Raising a lower bound with T1 and T2 operators, a few at a time: 4 electrons in 4 orbitals of sulfine with its C–S bond stretched to 1.85 Å

Sulfine (CH₂OS, SMILES C=S=O), with its C–S bond stretched from 1.63 to 1.85 Å. Bond lengths in Å: S–O 1.46. We keep 4 electrons in 4 localized RHF/cc-pVDZ orbitals, and freeze the other 28. Filled in the mean field: 1 = σ(C–S), 2 = π(C–S). Empty: 3 = π*(C–S–O), 4 = σ*(C–S).

Let a_p and b_p remove an up and a down electron from orbital p, and E_pq = a_p†a_q + b_p†b_q. Then H = Σ h_pq E_pq + ½ Σ (pq|rs) (E_pq E_rs − δ_qr E_ps) is defined by these rounded integrals, with h_pq = h_qp and (pq|rs) = (qp|rs) = (rs|pq). Any others are set to zero. That can drop small repulsion integrals. With that and the rounding, this H is only a model of the active space. Energies are in millihartree.
h11 = −2168, h22 = −1620, h33 = −1370, h44 = −1369, h14 = −36, h23 = −31
(11|11) = 618, (11|22) = 425, (11|33) = 406, (11|44) = 516, (22|22) = 388, (22|33) = 373, (22|44) = 393, (33|33) = 401, (33|44) = 399, (44|44) = 484
(12|12) = 43, (13|13) = 16, (14|14) = 124, (23|23) = 111, (24|24) = 21, (34|34) = 24
(11|14) = 35, (11|23) = 24, (22|14) = −2, (22|23) = −10, (33|14) = 34, (33|23) = 32, (44|14) = 30, (44|23) = 15
(12|13) = 7, (12|24) = −5, (12|34) = 28, (13|24) = 16, (13|34) = 7, (14|23) = 90

E₀ is the lowest energy of this finite-basis H for 4 electrons with total spin 0. ⟨H⟩ is linear in the moments γ_pq = ⟨E_pq⟩ and Γ(pq|rs) = ⟨E_pq E_rs⟩ − δ_qr γ_ps, the spin-free one- and two-electron reduced density matrices (RDMs). As H is real, we can take the state to be real, with γ_pq = γ_qp and Γ(pq|rs) = Γ(rs|pq) = Γ(qp|sr). Minimizing ⟨H⟩ over all values of the moments that meet a chosen set of necessary conditions is a semidefinite program, and gives a lower bound (the variational 2-RDM method, or bootstrap).

Our operators are the excitations E_pq, the triplet excitations M_pq = √6 b_p†a_q, the singlet pairs S_pq = b_q a_p + b_p a_q, the triplet pairs T_pq = √6 a_q a_p, the hole pairs S† and T†, and c_p = √2 a_p and c†. The square roots only clear fractions. Averaging a state over all directions of its spin leaves γ and Γ unchanged, so we always do so, for trial states too. Then γ and Γ determine the averages of our operators' products, through ⟨a_p†a_q⟩ = γ_pq/2, ⟨a_p†b_r†b_s a_q⟩ = [2Γ(pq|rs) + Γ(ps|rq)]/6 and ⟨a_p†a_r†a_s a_q⟩ = [Γ(pq|rs) − Γ(ps|rq)]/6, and the same with a and b exchanged.

The N-representability conditions that we impose are:
- Sum rules, two for the number of electrons and one for the total spin: Σ γ_pp = 4, Σ_r Γ(pq|rr) = 3γ_pq and Σ_r Γ(pr|rq) = 0.
- The square O†O has ⟨O†O⟩ ≥ 0 for every real combination O of the operators in a chosen basis, so that their moment matrix ⟨A†B⟩ is positive semidefinite. It has a block for each type of operator, and the constant 1 counts as type E. Complete blocks give the P (S, T), Q (S†, T†) and G (E, M) conditions.

For a cubic operator O, the three-body terms cancel in the anticommutator {O†, O} = O†O + OO†, which we take as its square. So ⟨{O†, O}⟩ ≥ 0 is one more condition on the same moments (Erdahl). Cubic operators in the basis get blocks of their own, with entries ⟨{A†, B}⟩. The blocks Ec and Ma hold the products E_pq c_r (spin 1/2) and M_pq a_r (spin 3/2), and if complete they give the T2 condition. Sc and Ta hold S_pq c_r (spin 1/2) and T_pq a_r (spin 3/2), and give T1. Not all are independent, as S_pq c_r + S_qr c_p + S_rp c_q = 0. As in the T2′ condition, block Ec can also take linear operators L′ and L″, through ⟨(O + L′)†(O + L′) + (O + L″)(O + L″)†⟩ ≥ 0. We still write this as ⟨{O†, O}⟩, counting L′ and L″ among O's terms and marking them, as in c1′ and c1″.

This H is small enough to diagonalize, so we do that first. To make a trial state, we take the main kets of the exact lowest state, and optimize and round their amplitudes. This trial state, which we don't normalize, gives an upper bound. In its kets, pq creates the singlet pair a_p†b_q† + a_q†b_p†, and pp creates a_p†b_p†.
ψ = 500|11 22⟩ − 94|11 33⟩ − 39|22 44⟩ − 21|14 23⟩ + 15|11 23⟩ + 14|12 34⟩ + 13|33 44⟩ − 11|11 44⟩ − 5|22 33⟩ − 4|14 22⟩ + 4|14 33⟩
Its energy is U ≈ −5006.804, and its correlation energy, counted from its first ket, is 51. The orbitals hold 1.97, 1.92, 0.08 and 0.03 electrons. By the gap we mean U minus the lower bound, and by a gain or loss a rise or fall of the lower bound. We also use E₀ to judge our progress and decide when to stop.

We start with every linear and quadratic operator in the basis. The bound is then −5008.229.

At each step we look for single operators or small groups that would rule out the current minimizer, and shortlist them, mainly by cheap estimates that use ψ. We try each candidate by solving again, and keep the one that raises the bound most per operator. Those that we show or work through are picked afterwards: the winner, and a sample that favours large gains and violations. Choices are made before rounding, and ties or very near ties are broken arbitrarily. Gains, losses and computed bounds follow from the rounded gaps, so a very small gain or loss shows as zero. Moments, matrix entries, weights and other diagnostics are each rounded from unrounded values, so they can disagree in the last digits, or show as zero when small. Numbers are computed in floating point unless they are called proved. Proved bounds are rounded outwards, and the windows between them come from the printed numbers, as do percentages. By the minimizer we mean the optimal moments, taken near their analytic centre if they aren't unique.

The dual solution is a certificate: it writes ⟨H⟩ as the bound plus nonnegative terms, such as weighted squares. A term's slack is its value in ψ, so the slacks add up to the gap and show where the bound, or ψ, falls short. In a tight certificate, an operator's square can therefore have a large weight only if the operator nearly annihilates ψ. A certificate's split into squares isn't unique, so squares that we quote in different places can come from different splits. If a square averages to −v at the minimizer, forcing it up to zero should raise the bound by about kv²/2, where k is its stiffness. A new operator often gains more than that, since it allows other squares too. One extra solve gives the stiffness of every square: 1/k = gᵀ(∇²Φ)⁻¹g, where g is the gradient of that average with respect to the independent moments, and Φ = −μ Σ log det is the interior-point solver's barrier, summed over the blocks and scalar inequalities, at the central path's point with μ = gap/200.

Step 1. The gap is 1.425. We try 22 candidates, and show 9.
Terms with most slack, taking at most one from each block: the square of E14 + 0.98 E23 + 0.3 E32 + 0.19 E41 + … with weight 143 has 0.63.
add | lowest eigenvector of the enlarged matrix | eigenvalue −v | eigenvector's square in ψ | k | kv²/2 | gain
E13c2 | E13c2 | −0.0010 | 0.0046 | 3100 | 0.002 | 0.002
E42c3, E43c3 | E42c3 + 0.2 E43c3 | −0.0040 | 0.0031 | 5500 | 0.044 | 0.086
M11a4, M12a3 | 0.9 M12a3 + 0.4 M11a4 | −0.0019 | 0.00064 | 31000 | 0.056 | 0.091
M12a3 | M12a3 | −0.00044 | 0.0033 | 21000 | 0.002 | 0.003
M21a2, M32a4, M33a4 | 0.8 M21a2 + 0.6 M33a4 − 0.3 M32a4 | −0.0076 | 0.0033 | 2500 | 0.072 | 0.172
M31a4 | M31a4 | −0.00044 | 0.0033 | 8300 | 0.001 | 0.001
S22c3, S24c1 | 0.8 S24c1 + 0.5 S22c3 | −0.0032 | 0.00044 | 11000 | 0.056 | 0.185
S22c4, S24c3 | S24c3 + 0.08 S22c4 | −0.0044 | 0.00092 | 5200 | 0.050 | 0.099
S24c3 | S24c3 | −0.0019 | 0.0024 | 5300 | 0.010 | 0.018
We keep S22c3 and S24c1. Since S22c3 takes an electron from the nearly empty π*(C–S–O), and its adjoint puts an electron into the nearly full π(C–S), both nearly annihilate ψ, and its square averages to only 0.0044 there. The new certificate has S22c3 in the square of S24c1 + 0.69 S22c3, with weight 57.

Step 2. The gap is 1.240. We try 23 candidates, and show 10.
Slack in each block or other part of the certificate, leaving out any that rounds to zero: E 0.91, M 0.03, S 0.07, S† 0.10, T 0.04, T† 0.04, Sc 0.05.
(a) The minimizer has Γ(13|31) = −0.089 (−0.082 in ψ; coefficient 16 in ⟨H⟩, counting every term with this moment). For A = E13c2 and B = E12c2,
⟨{A†, A}⟩ = 2γ11 − Γ(11|22) + 2Γ(13|31) + Γ(22|33) = −0.0005
⟨{A†, B}⟩ = Γ(12|31) + Γ(22|23) = 0.0142, ⟨{B†, B}⟩ = γ11 − Γ(11|22) + Γ(22|22) = 0.087
So O = A − 0.2B has ⟨{O†, O}⟩ = −0.0027, against 0.0034 in ψ.
Adding E12c2 and E13c2 would give the enlarged matrix the lowest eigenvalue −0.0028, whose eigenvector's square has stiffness 16000, which suggests a gain of 0.063. They gain 0.058, and separately they gain 0.000 and 0.004.
(b) The minimizer has γ33 = 0.090 (0.084 in ψ) and Γ(22|33) = 0.0139 (0.0161 in ψ). For A = S22c3 and B = S12c4,
⟨{A†, A}⟩ = 8 − 8γ22 − 4γ33 + 4Γ(22|22) + 4Γ(22|33) = 0
⟨{A†, B}⟩ = 2Γ(12|43) = −0.0098, ⟨{B†, B}⟩ = 4 − 2γ11 − 2γ22 − 2γ44 + 2Γ(11|22) + Γ(11|44) + 2Γ(12|21) + Γ(22|44) = 0.040
So O = A + 0.2B has ⟨{O†, O}⟩ = −0.0023, against 0.0011 in ψ.
Adding S12c4 would give eigenvalue −0.0028 and stiffness 26000, so we expect 0.10. It gains 0.085.
(c) The minimizer has Γ(12|21) = −1.877 (−1.885 in ψ; coefficient 43 in ⟨H⟩) and Γ(22|44) = 0.041 (0.037 in ψ). For A = M21a4 and B = M22a3,
⟨{A†, A}⟩ = 3γ22 − 2Γ(11|22) + Γ(11|44) − Γ(12|21) − Γ(14|41) − 2Γ(22|44) − Γ(24|42) = 0
⟨{A†, B}⟩ = Γ(12|43) − Γ(13|42) = −0.0049, ⟨{B†, B}⟩ = 3γ22 − 3Γ(22|22) − Γ(22|33) − 2Γ(23|32) = 0.010
So O = A + 0.4B has ⟨{O†, O}⟩ = −0.0023, against 0.00067 in ψ.
Adding M21a4 and M22a3 would give eigenvalue −0.0020 and stiffness 41000, so we expect 0.082. They gain 0.078, though neither helps alone.
Gains from other candidates: E31c4 → 0.005; S13c2 and S33c1 → 0.064; S14c2 → 0.085; S14c3 → 0.019; S33c2 → 0.008; S34c1 → 0.019; S44c3 → 0.065.
We keep S12c4, which takes three electrons from σ(C–S), π(C–S) and σ*(C–S). Since S12c4 takes an electron from the nearly empty σ*(C–S), and its adjoint puts an electron into the nearly full σ(C–S), both nearly annihilate ψ, and its square averages to only 0.036 there. The new certificate has S12c4 in the square of S22c3 − 0.56 S24c1 + 0.43 S12c4, with weight 43, and its cross terms with S12c4 supply 21 of the coefficient 43 of Γ(12|21) in ⟨H⟩.

Step 3. The gap is 1.155. We try 22 candidates.
As a check, we then solve for each operator not yet in block Sc, with these gains: S11c2 → 0.010; S11c3 → 0.121; S11c4 → 0.000; S12c3 → 0.000; S13c2 → 0.005; S13c4 → 0.024; S14c2 → 0.000; S14c3 → 0.016; S22c1 → 0.000; S22c4 → 0.000; S23c1 → 0.000; S23c4 → 0.000; S24c3 → 0.000; S33c1 → 0.000; S33c2 → 0.001; S33c4 → 0.000; S34c1 → 0.013; S34c2 → 0.000; S44c1 → 0.000; S44c2 → 0.008; S44c3 → 0.095.
The best of these is also the best of our candidates. We keep S11c3, which takes three electrons from σ(C–S) and π*(C–S–O).

Step 4. The gap is 1.034. We try 22 candidates, and show 7.
Gains from some candidates: M11a2 and M32a3 → 0.038; M12a3, M21a2, M32a4 and M33a4 → 0.105; S11c4, S13c2, S23c1, S23c4 and S33c1 → 0.209; S13c2, S22c4, S23c1 and S33c1 → 0.113; S13c2, S23c4 and S33c1 → 0.075; S13c2 and S33c1 → 0.057; S34c1 → 0.032.
A larger group can help where its members can't. So when progress is slow, we may also add many of a block's operators at once, and repeatedly drop those that the certificate needs least. Of the groups along the way that are small enough for one step (never over 14) and keep over 15% of the gain that the pruning starts with, we take the one that gains most per operator. Blocks that are hardly violated or lack fewer than four operators are left out. A dash means that the operators added gain too little to be worth pruning, or that pruning left no such group. In block Ec the pruning starts from only 64 of the missing operators.
block | lowest eigenvalue if complete | missing operators | gain from all | group left by pruning | its gain | per operator
Ec | −0.013 | 72 | 0.965 | E11c2, E12c4, E13c4, E14c2, E14c3, E22c3, E23c2, E23c3, E42c1, E43c4, E44c3 | 0.309 | 0.028
Ma | −0.011 | 24 | 0.474 | M21a2, M23a4, M31a2, M32a4, M42a3 | 0.320 | 0.064
Sc | −0.012 | 20 | 0.474 | S11c4, S13c2, S22c1, S22c4, S23c1, S24c3, S34c1, S44c3 | 0.411 | 0.051
We keep M21a2, M23a4, M31a2, M32a4 and M42a3.

Step 5. The gap is 0.714. We try 23 candidates, and show 6.
Slack by part: E 0.46, M 0.12, S 0.09, S† 0.03, Ma 0.01.
Terms with most slack: the square of E14 + 0.39 E23 + 0.19 E32 + 0.23 + … with weight 343 has 0.41; the square of M14 − 0.94 M23 + 0.15 M32 − 0.11 M22 + … with weight 29 has 0.11; the square of S34 + 0.1 S12 + 0.06 S13 − 0.06 S24 with weight 159 has 0.09.
Gains from some candidates: M12a3 and M21a3 → 0.041; M12a3, M21a3 and M31a3 → 0.069; M12a3 and M22a4 → 0.039; M12a3, M22a4 and M31a3 → 0.066; S13c4 and S34c1 → 0.035; S44c3 → 0.006.
We again add many operators at once and prune them. In block Ec the pruning starts from only 64 of the missing operators.
block | lowest eigenvalue if complete | missing operators | gain from all | group left by pruning | its gain | per operator
Ec | −0.0058 | 72 | 0.645 | E11c4, E12c3, E22c4, E23c1, E23c4, E31c2, E32c1, E33c1, E33c4, E41c1, E43c3, c4′ | 0.091 | 0.0076
Ma | −0.0061 | 19 | 0.154 | M11a4, M12a3, M33a4, M41a4 | 0.137 | 0.034
Sc | −0.0072 | 20 | 0.154 | S13c2, S22c1, S22c4 | 0.045 | 0.015
We keep M11a4, M12a3, M33a4 and M41a4.

Step 6. The gap is 0.577. We try 13 candidates, and show 4.
Gains from some candidates: M21a3 → 0.007; S14c3 and S33c2 → 0.004; S33c2 and S44c2 → 0.004; S34c1 → 0.001.
We again add many operators at once and prune them. In block Ec the pruning starts from only 64 of the missing operators.
block | lowest eigenvalue if complete | missing operators | gain from all | group left by pruning | its gain | per operator
Ec | −0.0049 | 72 | 0.508 | E12c2, E13c3, E14c4, E21c2, E22c4, E23c4, E24c3, E32c4, E33c1, E33c4, E44c1, c1′ | 0.099 | 0.0083
Ma | −0.0010 | 15 | 0.017 | – | – | –
Sc | −0.0010 | 20 | 0.017 | – | – | –
We keep E12c2, E13c3, E14c4, E21c2, E22c4, E23c4, E24c3, E32c4, E33c1, E33c4, E44c1 and c1′.

Step 7. The gap is 0.478. We try 35 candidates, and show 9.
The minimizer has Γ(22|23) = 0.068 (0.058 in ψ; coefficient −20 in ⟨H⟩). For A = S22c3, B = S33c2 and C = S12c4,
⟨{A†, A}⟩ = 8 − 8γ22 − 4γ33 + 4Γ(22|22) + 4Γ(22|33) = 0.0049
⟨{A†, B}⟩ = 4γ23 − 4Γ(22|23) − 4Γ(23|33) = −0.0028, ⟨{B†, B}⟩ = 8 − 4γ22 − 8γ33 + 4Γ(22|33) + 4Γ(33|33) = 0.0052
⟨{A†, C}⟩ = 2Γ(12|43) = −0.0129, ⟨{B†, C}⟩ = −2Γ(13|43) = −0.0014, ⟨{C†, C}⟩ = 4 − 2γ11 − 2γ22 − 2γ44 + 2Γ(11|22) + Γ(11|44) + 2Γ(12|21) + Γ(22|44) = 0.038
So O = A + 0.5B + 0.4C has ⟨{O†, O}⟩ = −0.0014, against 0.0015 in ψ.
Adding S33c2 would give eigenvalue −0.0015 and stiffness 7700, so we expect 0.009. It gains 0.012.
Other candidates:
add | eigenvector | −v | in ψ | k | kv²/2 | gain
E11c1 | 0.6 E44c1 − 0.5 c1′ − 0.3 E32c4 + 0.3 E11c1 + … | −0.00024 | 0.00041 | 470000 | 0.014 | 0.020
E24c2 | 0.6 E44c1 − 0.5 E32c4 + 0.3 E33c1 − 0.2 E24c2 + … | −0.00029 | 0.00054 | 230000 | 0.010 | 0.019
E32c1 | 0.6 E44c1 − 0.5 E32c4 + 0.3 E33c1 − 0.012 E32c1 + … | −0.00048 | 0.00074 | 660000 | 0.076 | 0.055
E41c1 | 0.6 E44c1 − 0.5 E32c4 + 0.3 E33c1 + 0.009 E41c1 + … | −0.00015 | 0.00087 | 2500000 | 0.028 | 0.018
E43c2 | 0.6 E44c1 − 0.5 E32c4 + 0.3 E33c1 + 0.1 E43c2 + … | −0.000072 | 0.0010 | 2400000 | 0.006 | 0.008
c1″ | 0.8 c1″ + 0.4 E44c1 − 0.3 E32c4 + 0.2 E33c1 + … | −0.00075 | 0.00046 | 410000 | 0.12 | 0.084
M21a3 | 0.5 M21a2 + 0.4 M21a3 − 0.4 M41a4 − 0.4 M33a4 + … | −0.0015 | 0.00020 | 12000 | 0.014 | 0.020
S13c4 | 0.7 S24c1 − 0.7 S13c4 − 0.3 S12c4 − 0.2 S22c3 + … | −0.0011 | 0.00018 | 14000 | 0.008 | 0.011
We keep c1″.

Step 8. The gap is 0.394. We try 27 candidates, and show 10.
Terms with most slack: the square of E14 + 0.27 E23 + 0.16 E32 + 0.23 + … with weight 215 has 0.18; the square of c1″ − 0.41 E32c4 + 0.37 E44c1 − 0.2 E23c4 + … with weight 106 has 0.07; the square of S12† + 0.1 S34† − 0.06 S24† + 0.04 S13† with weight 87 has 0.05.
The minimizer has Γ(22|23) = 0.063 (0.058 in ψ; coefficient −20 in ⟨H⟩) and Γ(24|42) = −0.0265 (−0.0253 in ψ; coefficient 21 in ⟨H⟩). For A = M21a2, B = M41a4, C = M33a4 and D = M21a3,
⟨{A†, A}⟩ = 3γ22 − Γ(11|22) − 2Γ(12|21) − 3Γ(22|22) = 0.02467
⟨{A†, B}⟩ = −Γ(22|44) − 2Γ(24|42) = 0.01327, ⟨{B†, B}⟩ = 3γ44 − Γ(11|44) − 2Γ(14|41) − 3Γ(44|44) = 0.00974
⟨{A†, C}⟩ = 0, ⟨{B†, C}⟩ = −2Γ(13|34) − Γ(14|33) = 0.00554, ⟨{C†, C}⟩ = 3γ33 − 3Γ(33|33) − Γ(33|44) − 2Γ(34|43) = 0.0248
⟨{A†, D}⟩ = Γ(11|23) − Γ(12|31) − 3Γ(22|23) = −0.0404, ⟨{B†, D}⟩ = −Γ(23|44) − 2Γ(24|43) = −0.0010, ⟨{C†, D}⟩ = Γ(12|34) + 2Γ(14|32) = 0.0622, ⟨{D†, D}⟩ = 3γ22 − 2Γ(11|22) + Γ(11|33) − Γ(12|21) − Γ(13|31) − 2Γ(22|33) − Γ(23|32) = 0.2424
So O = A − B − 0.5C + 0.3D has ⟨{O†, O}⟩ = −0.00087, against 0.0010 in ψ.
Adding M21a3 would give eigenvalue −0.00093 and stiffness 9600, so we expect 0.004. It gains 0.004.
Other candidates:
add | eigenvector | −v | in ψ | k | kv²/2 | gain
E14c1 | 0.5 E32c4 − 0.5 E44c1 − 0.5 c1″ − 0.08 E14c1 + … | −0.00036 | 0.00073 | 150000 | 0.010 | 0.019
E23c1 | 0.6 c1″ − 0.5 E32c4 + 0.5 E44c1 + 0.03 E23c1 + … | −0.00016 | 0.00059 | 590000 | 0.008 | 0.013
E32c1 | 0.5 E32c4 − 0.5 E44c1 − 0.5 c1″ + 0.01 E32c1 + … | −0.00032 | 0.00064 | 710000 | 0.036 | 0.032
E34c3 | 0.7 c1″ − 0.4 E32c4 + 0.4 E44c1 + 0.04 E34c3 + … | −0.000057 | 0.00054 | 1900000 | 0.003 | 0.005
E43c2 | 0.8 c1″ − 0.4 E32c4 + 0.4 E44c1 + 0.1 E43c2 + … | −0.000036 | 0.00054 | 2200000 | 0.001 | 0.003
c4′ | 0.7 c1″ − 0.4 E32c4 + 0.4 E44c1 + 0.06 c4′ + … | −0.000084 | 0.00054 | 1700000 | 0.006 | 0.009
c4″ | 0.7 c1″ − 0.4 E32c4 + 0.4 E44c1 − 0.08 c4″ + … | −0.00013 | 0.00062 | 1100000 | 0.009 | 0.014
S13c4 | 0.8 S24c1 − 0.6 S13c4 − 0.1 S12c4 + 0.03 S22c3 + … | −0.00037 | 0.000041 | 15000 | 0.001 | 0.001
S33c2, S44c2 | 0.8 S33c2 + 0.6 S22c3 + 0.2 S12c4 − 0.09 S44c2 + … | −0.0014 | 0.00003 | 5100 | 0.005 | 0.004
We keep E32c1, which takes two electrons from σ(C–S) and π(C–S) and puts one into π*(C–S–O).

Step 9. The gap is 0.362. We try 28 candidates, and show 7.
Slack by part: E 0.173, M 0.034, S 0.006, S† 0.080, Ec 0.054, Ma 0.015.
The minimizer has Γ(22|23) = 0.0612 (0.0583 in ψ; coefficient −20 in ⟨H⟩) and Γ(24|42) = −0.0264 (−0.0253 in ψ; coefficient 21 in ⟨H⟩). For A = M21a2, B = M41a4, C = M33a4 and D = M21a3,
⟨{A†, A}⟩ = 3γ22 − Γ(11|22) − 2Γ(12|21) − 3Γ(22|22) = 0.02405
⟨{A†, B}⟩ = −Γ(22|44) − 2Γ(24|42) = 0.01312, ⟨{B†, B}⟩ = 3γ44 − Γ(11|44) − 2Γ(14|41) − 3Γ(44|44) = 0.00969
⟨{A†, C}⟩ = 0, ⟨{B†, C}⟩ = −2Γ(13|34) − Γ(14|33) = 0.00540, ⟨{C†, C}⟩ = 3γ33 − 3Γ(33|33) − Γ(33|44) − 2Γ(34|43) = 0.0241
⟨{A†, D}⟩ = Γ(11|23) − Γ(12|31) − 3Γ(22|23) = −0.0392, ⟨{B†, D}⟩ = −Γ(23|44) − 2Γ(24|43) = −0.0007, ⟨{C†, D}⟩ = Γ(12|34) + 2Γ(14|32) = 0.0620, ⟨{D†, D}⟩ = 3γ22 − 2Γ(11|22) + Γ(11|33) − Γ(12|21) − Γ(13|31) − 2Γ(22|33) − Γ(23|32) = 0.2433
So O = A − B − 0.5C + 0.3D has ⟨{O†, O}⟩ = −0.00088, against 0.0010 in ψ.
Adding M21a3 would give eigenvalue −0.0010 and stiffness 8700, so we expect 0.004. It gains 0.004.
Other candidates:
add | eigenvector | −v | in ψ | k | kv²/2 | gain
E21c3 | 0.6 c1″ − 0.4 E32c4 + 0.4 E44c1 − 0.016 E21c3 + … | −0.000024 | 0.00042 | 4000000 | 0.001 | 0.002
E31c3 | 0.5 E32c4 − 0.5 E44c1 + 0.3 E31c3 + 0.3 c1′ + … | −0.00015 | 0.00046 | 1900000 | 0.021 | 0.016
E41c1 | 0.6 c1″ − 0.5 E32c4 + 0.5 E44c1 + 0.005 E41c1 + … | −0.000038 | 0.00049 | 3800000 | 0.003 | 0.004
S13c4 | 0.7 S24c1 − 0.7 S13c4 + 0.1 S22c3 − 0.04 S12c4 + … | −0.00056 | 0.000061 | 13000 | 0.002 | 0.001
S33c2 | 0.8 S22c3 + 0.5 S12c4 + 0.4 S33c2 + 0.1 S24c1 + … | −0.00064 | 0.00033 | 9800 | 0.002 | 0.002
S33c2, S44c2 | 0.7 S33c2 + 0.6 S22c3 + 0.2 S12c4 − 0.08 S44c2 + … | −0.0015 | 0.00005 | 4600 | 0.005 | 0.004
We keep E31c3, which takes two electrons from σ(C–S) and π*(C–S–O) and puts one into π*(C–S–O). The new certificate has E31c3 in the square of E32c4 − 0.92 c1″ − 0.86 E44c1 + 0.6 E31c3 + …, with weight 34, and its cross terms with E31c3 supply 41 of the coefficient 56 of Γ(12|34) in ⟨H⟩.

Step 10. The gap is 0.346. We try 28 candidates, and show 8.
The minimizer has Γ(24|42) = −0.0264 (−0.0253 in ψ; coefficient 21 in ⟨H⟩) and Γ(22|23) = 0.0608 (0.0583 in ψ; coefficient −20 in ⟨H⟩). For A = M21a2, B = M41a4, C = M33a4 and D = M21a3,
⟨{A†, A}⟩ = 3γ22 − Γ(11|22) − 2Γ(12|21) − 3Γ(22|22) = 0.02393
⟨{A†, B}⟩ = −Γ(22|44) − 2Γ(24|42) = 0.01310, ⟨{B†, B}⟩ = 3γ44 − Γ(11|44) − 2Γ(14|41) − 3Γ(44|44) = 0.00970
⟨{A†, C}⟩ = 0, ⟨{B†, C}⟩ = −2Γ(13|34) − Γ(14|33) = 0.00543, ⟨{C†, C}⟩ = 3γ33 − 3Γ(33|33) − Γ(33|44) − 2Γ(34|43) = 0.0240
⟨{A†, D}⟩ = Γ(11|23) − Γ(12|31) − 3Γ(22|23) = −0.0395, ⟨{B†, D}⟩ = −Γ(23|44) − 2Γ(24|43) = −0.0006, ⟨{C†, D}⟩ = Γ(12|34) + 2Γ(14|32) = 0.0619, ⟨{D†, D}⟩ = 3γ22 − 2Γ(11|22) + Γ(11|33) − Γ(12|21) − Γ(13|31) − 2Γ(22|33) − Γ(23|32) = 0.2441
So O = A − B − 0.5C + 0.3D has ⟨{O†, O}⟩ = −0.0011, against 0.0010 in ψ.
Adding M21a3 would give eigenvalue −0.0011 and stiffness 7800, so we expect 0.005. It gains 0.005.
Other candidates:
add | eigenvector | −v | in ψ | k | kv²/2 | gain
E14c1 | 0.5 E32c4 − 0.5 E44c1 − 0.4 c1″ − 0.07 E14c1 + … | −0.00011 | 0.00049 | 260000 | 0.002 | 0.005
E34c2 | 0.5 E32c4 + 0.4 E31c3 + 0.4 c1′ + 0.2 E34c2 + … | −0.000056 | 0.00022 | 740000 | 0.001 | 0.002
E41c1 | 0.5 E32c4 − 0.5 E44c1 + 0.3 E31c3 − 0.006 E41c1 + … | −0.000071 | 0.00038 | 4800000 | 0.012 | 0.008
E42c3 | 0.5 E32c4 − 0.4 E44c1 − 0.4 c1″ − 0.1 E42c3 + … | −0.000022 | 0.00038 | 6200000 | 0.002 | 0.003
E44c4 | 0.6 E32c4 − 0.5 E44c1 + 0.3 c1′ + 0.08 E44c4 + … | −0.00018 | 0.00028 | 500000 | 0.008 | 0.012
S33c2, S44c2 | 0.7 S33c2 + 0.6 S22c3 + 0.2 S12c4 − 0.08 S44c2 + … | −0.0017 | 0.00004 | 3900 | 0.006 | 0.005
S34c1 | 0.7 S22c3 + 0.6 S12c4 − 0.4 S24c1 − 0.09 S34c1 + … | −0.000029 | 0.00012 | 71000 | <0.001 | 0.000
We keep E44c4, which takes two electrons from σ*(C–S) and puts one into σ*(C–S).

Step 11. The gap is 0.334. We try 28 candidates, and show 9.
add | eigenvector | −v | in ψ | k | kv²/2 | gain
E21c3 | 0.6 E31c3 + 0.5 E32c4 − 0.3 E44c1 − 0.04 E21c3 + … | −0.000073 | 0.00028 | 810000 | 0.002 | 0.005
E22c1 | 0.6 c1′ + 0.4 E32c4 − 0.4 E44c1 − 0.2 E22c1 + … | −0.000046 | 0.00017 | 910000 | 0.001 | 0.002
E24c2 | 0.5 E31c3 + 0.5 E32c4 − 0.4 E44c1 − 0.3 E24c2 + … | −0.00025 | 0.00033 | 96000 | 0.003 | 0.007
E34c3 | 0.5 E31c3 + 0.5 E32c4 − 0.4 E44c1 + 0.07 E34c3 + … | −0.00011 | 0.00027 | 540000 | 0.003 | 0.007
M21a3 | 0.6 M21a2 − 0.5 M33a4 − 0.4 M41a4 + 0.4 M21a3 + … | −0.00086 | 0.00012 | 8600 | 0.003 | 0.005
S11c2, S14c3, S44c2 | 0.8 S14c3 − 0.6 S24c1 − 0.2 S44c2 + 0.1 S22c3 + … | −0.0018 | 0.00010 | 7100 | 0.012 | 0.050
S11c2, S34c1, S44c2 | 0.7 S34c1 + 0.7 S24c1 + 0.2 S44c2 − 0.1 S22c3 + … | −0.0022 | 0.00005 | 3200 | 0.008 | 0.009
S13c4 | 0.7 S24c1 − 0.7 S13c4 − 0.04 S12c4 + 0.03 S11c3 + … | −0.00053 | 0.00011 | 13000 | 0.002 | 0.002
S14c3, S44c3 | 0.9 S12c4 + 0.4 S24c1 + 0.2 S11c3 + 0.2 S14c3 + … | −0.00070 | 0.00018 | 59000 | 0.014 | 0.021
We keep S11c2, S14c3 and S44c2. The new certificate has S11c2 in the square of S14c3 − 0.42 S12c4 − 0.39 S24c1 + 0.04 S11c2 + …, with weight 51.

Step 12. The gap is 0.284. We try 28 candidates, and show 7.
add | eigenvector | −v | in ψ | k | kv²/2 | gain
E13c2 | 0.5 E44c1 − 0.5 E32c4 + 0.5 c1″ + 0.3 E13c2 + … | −0.00021 | 0.00052 | 250000 | 0.006 | 0.013
E14c1, E23c1 | 0.4 E32c4 − 0.4 E44c1 − 0.4 E14c1 + 0.4 E23c1 + … | −0.0036 | 0.00093 | 4100 | 0.027 | 0.032
E23c1 | 0.5 c1″ − 0.5 E32c4 + 0.5 E44c1 − 0.1 E23c1 + … | −0.00055 | 0.00094 | 74000 | 0.011 | 0.027
E23c1, E41c1 | 0.6 c1″ − 0.4 E23c1 + 0.4 E44c1 − 0.3 E44c4 + … | −0.0019 | 0.0013 | 10000 | 0.018 | 0.029
E24c2 | 0.4 E32c4 + 0.4 E31c3 − 0.4 c1″ − 0.4 E24c2 + … | −0.00074 | 0.00053 | 85000 | 0.023 | 0.031
M21a3 | 0.6 M11a4 − 0.5 M21a3 − 0.4 M42a3 − 0.4 M12a3 + … | −0.00018 | 0.000082 | 35000 | 0.001 | 0.003
S44c3 | 0.9 S12c4 + 0.3 S24c1 + 0.2 S11c3 − 0.03 S44c3 + … | −0.00014 | 0.000003 | 300000 | 0.003 | 0.006
We keep E24c2, which takes two electrons from π(C–S) and σ*(C–S) and puts one into π(C–S).

Step 13. The gap is 0.253. We try 29 candidates, and show 10.
Terms with most slack: the square of E32c4 − 0.96 E44c1 + 0.53 c1′ + 0.51 E31c3 + … with weight 58 has 0.07; the square of M24 + 0.38 M13 + 0.14 M34 + 0.09 M21 + … with weight 22 has 0.07.
add | eigenvector | −v | in ψ | k | kv²/2 | gain
E11c1 | 0.6 E44c1 − 0.5 c1′ + 0.4 E11c1 − 0.3 E32c4 + … | −0.00014 | 0.00019 | 300000 | 0.003 | 0.002
E14c1, E23c1 | 0.4 E32c4 − 0.4 E44c1 − 0.4 E14c1 + 0.4 E23c1 + … | −0.0032 | 0.00065 | 3300 | 0.017 | 0.018
E14c1, E23c1, E41c4 | 0.4 E44c1 − 0.4 E23c1 + 0.4 E14c1 − 0.3 E32c4 + … | −0.0035 | 0.00077 | 2900 | 0.018 | 0.021
E22c1 | 0.6 c1″ − 0.4 E32c4 + 0.4 E44c1 − 0.2 E22c1 + … | −0.00010 | 0.00020 | 560000 | 0.003 | 0.002
E23c1 | 0.5 E44c1 − 0.5 E32c4 + 0.4 c1″ − 0.2 E23c1 + … | −0.00061 | 0.0010 | 40000 | 0.007 | 0.014
c4′ | 0.4 E32c4 − 0.4 E24c2 − 0.4 E44c1 − 0.3 c4′ + … | −0.00057 | 0.00034 | 61000 | 0.010 | 0.013
c4″ | 0.5 E32c4 − 0.4 E44c1 − 0.3 E24c2 + 0.3 c4″ + … | −0.00047 | 0.00035 | 74000 | 0.008 | 0.012
M21a3 | 0.5 M11a4 − 0.5 M21a2 − 0.4 M12a3 − 0.4 M21a3 + … | −0.00071 | 0.00022 | 12000 | 0.003 | 0.004
S33c2 | 0.8 S33c2 − 0.4 S14c3 + 0.3 S24c1 + 0.2 S22c3 + … | −0.00071 | 0.000047 | 10000 | 0.003 | 0.007
S44c3 | 0.7 S12c4 + 0.6 S24c1 − 0.3 S14c3 − 0.02 S44c3 + … | −0.00013 | 0.000018 | 690000 | 0.006 | 0.008
We keep E23c1, which takes two electrons from σ(C–S) and π*(C–S–O) and puts one into π(C–S).

In tables, O combines the new operators, and perhaps some already in the basis, so that its square has a negative average at the minimizer.

Steps 14 to 16, showing only what we keep:
step | gap | add | O | ⟨{O†, O}⟩ | in ψ | gain
14 | 0.239 | S44c3 | S12c4 + 0.3 S14c3 + 0.27 S11c3 − 0.05 S44c2 − 0.03 S44c3 | −0.00026 | 0.000078 | 0.011
15 | 0.228 | E14c1 | (no short one found with round coefficients and a sizeable violation) | – | – | 0.005
16 | 0.223 | E42c2, E42c3 | (no short one found with round coefficients and a sizeable violation) | – | – | 0.010

At steps 10 and 15 we also tried adding many operators at once and pruning them, but got no better small group. With 38 operators added, the bound is −5007.017 and the gap is 0.213. We stop here to keep the program small.

To judge what completing one block would gain, we can add up kv²/2 over the negative eigenvectors that it would have at the last minimizer:
block | lowest eigenvalue | Σ kv²/2 | gain
Ec | −0.0037 | 0.10 | 0.144
Ma | −0.00083 | 0.005 | 0.006
Sc | −0.0010 | 0.005 | 0.006
Ta | 0 | 0 | 0.000
Completing every cubic block would leave a gap of 0.069.

The sum-of-squares certificate for the conditions that we chose, rounded to rational numbers and verified in exact arithmetic, proves E₀ ≥ −5007.017. These are some of its main squares:
weight | operator | slack
29 | S22† + 0.18 S33† − 0.17 S23† − 0.14 S11† + … | 0.027
86 | S12c4 + 0.8 S24c1 + 0.26 S11c3 − 0.15 S14c3 + … | 0.003
66 | M12a3 + 0.57 M33a4 + 0.12 M11a4 − 0.05 M32a4 + … | 0.010
55 | E32c4 − 0.95 E44c1 − 0.61 c1″ + 0.6 E31c3 + … | 0.060
11 | M41a4 − 0.31 M32a4 + 0.24 M42a3 + 0.2 M33a4 + … | 0.001
10 | S14c3 − 0.27 S44c2 + 0.25 S24c1 + 0.05 S11c3 + … | 0.001
To see why S22† and S33† go together, note that S22†|11 33⟩ = S33†|11 22⟩. These kets have amplitudes −94 and 500 in ψ, so they cancel in S22† + 0.19 S33†. Its square averages to 0.0027 in ψ, against 0.14 for S22† alone.

With the trial state, we have proved −5007.017 ≤ E₀ ≤ −5006.803, a window of 0.214, or 0.42% of ψ's correlation energy. Our earlier diagonalization gave E₀ ≈ −5006.817, so the lower bound is off by 0.200 and the upper by 0.014.